Bose–Hubbard model on the square lattice at filling 1

Each site of the infinite square lattice holds any number of bosons, n = b†b. A site has 4 neighbours.
H = −Σ_⟨ij⟩ K_ij + Σ u_i, with K_ij = b_i†b_j + h.c. and u = 2n(n − 1).
Bound e, the lowest energy per site at mean density ⟨n⟩ = 1.

Bounds and percentage ranges are rounded outwards (lower ends down, upper ends up). Gaps and other percentages come from the printed numbers.

Anderson's bound writes H as a sum of overlapping cluster Hamiltonians h, each at least its lowest level. A chemical potential handles the density: replacing u by v = u + 0.4n shifts e by 0.4. Each h conserves N = Σ n, so small N can be diagonalized (levels at or near the minimum are rounded down, to certified floors). For the tail of large N, h is bounded by a sum of one-site floors, since ±K_ij ≤ n_i + n_j.
A bond has h = −K₁₂ + ¼(v₁ + v₂). On |1, 1⟩, |2, 0⟩ (symmetrized) it is [0.2, −2; −2, 1.2]. For N = 0…4 the lowest levels are 0, −0.9, −1.3616, −1.346, −0.847. For whole n the floor is 0.5n² − 1.4n ≥ n − 2.8 on each end, so h ≥ N − 5.6, which is at least −0.6 from N = 5 on. So e ≥ −0.4 + 2 × (−1.3616) ≥ −3.124.

For the star of bonds around a site, let h be 0.59u + 0.38n at the centre, plus the mean of 0.41u + 0.9n − 2K over its 4 neighbours. For N = 0…10 the lowest levels are 0, −0.7, −1.096, −1.334, −1.448, −1.4508, −1.345, −1.134, −0.818, −0.4, 0.121. For whole n the floor is 1.18n² − 2.8n ≥ 0.6n − 2.22 on the centre and 0.205n² − 0.48n ≥ 0.6n − 1.395 on each of 4 tips, so h ≥ 0.6N − 7.8, which is at least −1.2 from N = 11 on. The stars add up to H with u replaced by u + 1.28n, so e ≥ −1.28 − 1.4508 ≥ −2.731.

Trial states bound e from above. The best Gutzwiller product of one-site states that was found has probabilities P(0), P(1), … ≈ 0.262, 0.506, 0.202, 0.028, 0.002, <0.001, … with |⟨b⟩| = 0.96. From its unrounded amplitudes, on-site energy 1.181 and hopping −3.688 give e ≤ −2.507. Products of clusters of 2 sites, holding 1/4 of the bonds, give −2.519. Those of 4 sites, holding 1/2 of the bonds, give −2.533.

In the table, a cluster's bonds first have equal weights within a class, each with its share of its ends. Then each u, n and bond gets its own weight. The chemical potential is optimized for every entry. Sectors up to the listed N are certified one by one, on symmetric states, which hold the lowest level by Perron–Frobenius. A double star is a bond and every bond that touches it. Gaps from the reweighted bounds to −2.533 are relative to T = 3.69, the size of the hopping energy in the cluster product.
clusters | sites | N ≤ | states in the largest sector | e ≥ (equal) | e ≥ (reweighted) | gap | seconds
bonds | 2 | 24 | 13 | −3.124 | −3.124 | 16% | 0.08
4-rings | 4 | 10 | 47 | −2.807 | −2.807 | 7.4% | 0.06
stars | 5 | 13 | 194 | −2.736 | −2.731 | 5.4% | 0.3
two 4-rings on one bond | 6 | 15 | 3936 | −2.723 | −2.711 | 4.8% | 0.9
double stars | 8 | 19 | 20449 | −2.682 | −2.665 | 3.6% | 4

Once averaged over the lattice's symmetries, a state has the same ⟨n⟩, ⟨u⟩ and ⟨K⟩ throughout each class, and reweighting exploits that. The optimum of the equally weighted double stars has these uncertified averages:
part | averages | its best share of the class's u or K
α: 2 sites of degree 4 | ⟨n⟩ = 1.00, ⟨u⟩ = 1.094 | 0.70
β: 6 sites of degree 1 | ⟨n⟩ = 1.00, ⟨u⟩ = 1.002 | 0.30
1 bond α–α | ⟨K⟩ = 1.79 | 0.29
6 bonds α–β | ⟨K⟩ = 1.88 | 0.71
After reweighting, ⟨u⟩ = 1.070 on sites and ⟨K⟩ = 1.87 on bonds. Leaving the weights of n, of u or of the bonds unoptimized gives −2.665, −2.675 or −2.679. With all weights free, also making equivalent sites agree on every P(n) up to n = 4 adds nothing visible. At the reweighted optimum (−2.665) the 8-site cluster has N = 8, and P(n) ≈ 0.244, 0.533, 0.201, 0.021, 0.001, <0.001, … on a site of degree 4, against 0.258, 0.513, 0.202, 0.026, 0.001, <0.001, … in the cluster product. Thus −2.665 ≤ e ≤ −2.533, and the Gutzwiller bound is too high by 0.70% to 4.3% of T.

With the hopping scaled by s, using reweighted two 4-rings on one bond:
s | e ≥ | Gutzwiller e ≤ | its largest |⟨b⟩|
1/4 | −0.219 | −0.082 | 0.67
1/2 | −0.918 | −0.755 | 0.89
3/4 | −1.788 | −1.602 | 0.94
5/4 | −3.658 | −3.440 | 0.97
3/2 | −4.619 | −4.391 | 0.98
2 | −6.564 | −6.321 | 0.99
As e is concave in s, the true hopping energy at s = 1 is at least (−6.564 + 2.533)/1 = −4.031 and at most (−2.533 + 0.918)/0.5 = −3.23.